Temple's bound for LiHe₂H₃⁹⁺ as a piece of the simple cubic lattice

Nuclei 1–6, of charges 1, 1, 1, 2, 3, 2, are fixed at (0,0,0), (0,0,1), (0,1,1), (1,0,1), (1,1,1) and (2,1,1), in units of 1.5. An electron in ℝ³, at distances r₁, …, r₆ from them, has H = −½Δ − 1/r₁ − 1/r₂ − 1/r₃ − 2/r₄ − 3/r₅ − 2/r₆ in atomic units. We enclose its ground energy E from a trial function's mean ⟨H⟩ and variance σ².

Bounds are rounded outwards (lower ones down, upper ones up), and gaps come from the printed numbers. Each basis's ⟨H⟩ and Eckart's numerator are rounded up, and ρ and Eckart's denominator down.

The point group is C₁, and no two sites are equivalent. The distances, which the sums use unrounded, are
site | to 1 | to 2 | to 3 | to 4 | to 5 | to 6 | others' charge/distance, summed | ⟨H⟩ in its 1s orbital
1 | 0 | 1.5 | 2.12 | 2.12 | 2.60 | 3.67 | 3.78 | −4.11
2 | 1.5 | 0 | 1.5 | 1.5 | 2.12 | 3.35 | 4.68 | −4.78
3 | 2.12 | 1.5 | 0 | 2.12 | 1.5 | 3 | 4.75 | −4.85
4 | 2.12 | 1.5 | 2.12 | 0 | 1.5 | 2.12 | 4.55 | −6.52
5 | 2.60 | 2.12 | 1.5 | 1.5 | 0 | 1.5 | 4.19 | −8.69
6 | 3.67 | 3.35 | 3 | 2.12 | 1.5 | 0 | 3.85 | −5.83

If ρ is at most the next level, then ⟨(H−E)(H−ρ)⟩ ≥ 0, so E ≥ ⟨H⟩ − σ²/(ρ − ⟨H⟩) once ⟨H⟩ < ρ. Birman–Schwinger with N Sturmian shells on each of the 6 sites and a bounded tail certifies these floors under the first three levels:
N | lowest | second | third | time
2 | −14.3 | −11.0 | −10.9 | 40 ms
4 | −10.1 | −7.18 | −6.95 | 0.1 s
6 | −9.15 | −6.69 | −6.20 | 0.6 s
8 | −8.919 | −6.588 | −6.023 | 7.0 s
So take ρ = −6.59.

As a first trial function u, add up
e^(−8r₄²);
4e^(−r₅²) + 10e^(−8r₅²).
With T = −½Δ and V = T − H, normalized u has ⟨T⟩ = 3.45, ⟨V⟩ = 11.88, ‖Tu‖² = 42.5, 2⟨Tu,Vu⟩ = 143.1 and ⟨V²⟩ = 193.5. So ⟨H⟩ is in [−8.44, −8.43] and σ² = ‖Hu‖² − ⟨H⟩² ≈ 42.5 − 143.1 + 193.5 − 71.1, from unrounded integrals, is at most 21.9, which gives E ≥ −8.44 − 21.9/1.84 ≥ −20.4.

Now give each site Gaussians with exponents 0.2×2.5ʲ, j = 0–31 for s, 1–10 for p, 1–6 for d and 2–4 for f; the interval integrals take 25 s. Temple uses the Ritz vector, and Lehmann's bound is Temple's maximized over the basis, which grows in j or in angular momentum, whichever gives the smaller σ². The split is the percentage of σ² within 0.04 of a site, from 0.04 to 0.4, and beyond 0.4 (uncertified).
basis | size | ⟨H⟩ | σ² ≤ | split | Temple | Lehmann | its gap/(−E)
s, j≤3 | 24 | −8.280 | 19.7 | 38/53/9 | −19.94 | −15.73 | 85%
s, j≤6 | 42 | −8.697 | 15.1 | 86/13/1 | −15.87 | −12.85 | 48%
s, j≤10 | 66 | −8.710 | 3.16 | 94/1/5 | −10.21 | −9.95 | 14%
s, j≤15 | 96 | −8.710 | 0.496 | 64/5/31 | −8.95 | −8.93 | 2.5%
s, j≤20 | 126 | −8.7102 | 0.212 | 16/12/72 | −8.811 | −8.789 | 0.90%
sp, j≤20 | 306 | −8.7404 | 0.0523 | 60/4/36 | −8.765 | −8.764 | 0.27%
sp, j≤25 | 336 | −8.7404 | 0.0241 | 14/8/78 | −8.752 | −8.751 | 0.12%
spd, j≤25 | 516 | −8.74199 | 0.00585 | 56/8/36 | −8.7448 | −8.7444 | 0.028%
spd, j≤31 | 552 | −8.74199 | 0.00293 | 12/17/71 | −8.7434 | −8.7431 | 0.013%
spdf, j≤31 | 678 | −8.742071 | 0.000974 | 30/20/50 | −8.74253 | −8.74239 | 0.0036%
In the last row Temple's bound is 0.000974/2.15 ≈ 0.00045 under ⟨H⟩, and beats the Sturmian floor −8.919.

Raising the top exponent from 1907 to 186265 divides σ² by 6.4 and lifts Temple's bound by 1.3, while the unrounded ⟨H⟩ moves by 6×10⁻⁵. A missing cusp costs variance in proportion to (charge × ψ)² at the site. The best ψ has |ψ| = 0.0029 at {1}, |ψ| = 0.017 at {2}, |ψ| = 0.053 at {3}, |ψ| = 0.20 at {4}, |ψ| = 2.9 at {5} and |ψ| = 0.13 at {6}, which, counting every site, predicts shares of <1%, <1%, <1%, <1%, 100% and <1%; within 0.04 of the sites, the row s, j≤10 has <1%, <1%, <1%, <1%, 100% and <1%. In the row s, j≤6, Lehmann's vector cuts Temple's error, measured from −8.742071, 1.7-fold although only 74% of it is the wanted state; 17% is the last row's second Ritz state, at −6.51.

Leaving out some of the 678 functions moves the two unrounded bounds as follows:
left out | ⟨H⟩ rises by | Lehmann falls by
j>10 | 5.8×10⁻⁵ | 0.86
exponents up to 0.5 | 0.00027 | 0.00083
p | 0.0083 | 0.015
d | 0.0013 | 0.0055
f | 7.6×10⁻⁵ | 0.00062
those on {1} | 1.4×10⁻⁶ | 9.8×10⁻⁶
those on {2} | 1.4×10⁻⁵ | 0.00011
those on {3} | 0.00015 | 0.0013
those on {4} | 0.0044 | 0.0031
those on {5} | 1.1 | 1.3
those on {6} | 0.0019 | 0.0049

The second level's floor from N = 2, −11.0, is under E itself and can't serve as ρ. With ρ = −7.18 from N = 4, Temple's last gap would be 0.00062 in place of 0.00045. Lehmann's method with two levels under ρ = −6.03 gives E ≥ −8.74232. Its floor for the second level, with the second Ritz value, puts that level in [−6.51383, −6.51291], which is [2.2282, 2.2295] above E. By Eckart's inequality, at most (⟨H⟩ − E)/(ρ − E) ≤ 0.00025/2.15 ≤ 0.00012 of the last Ritz vector's squared norm lies outside the true state. Altogether −8.74232 ≤ E ≤ −8.742071.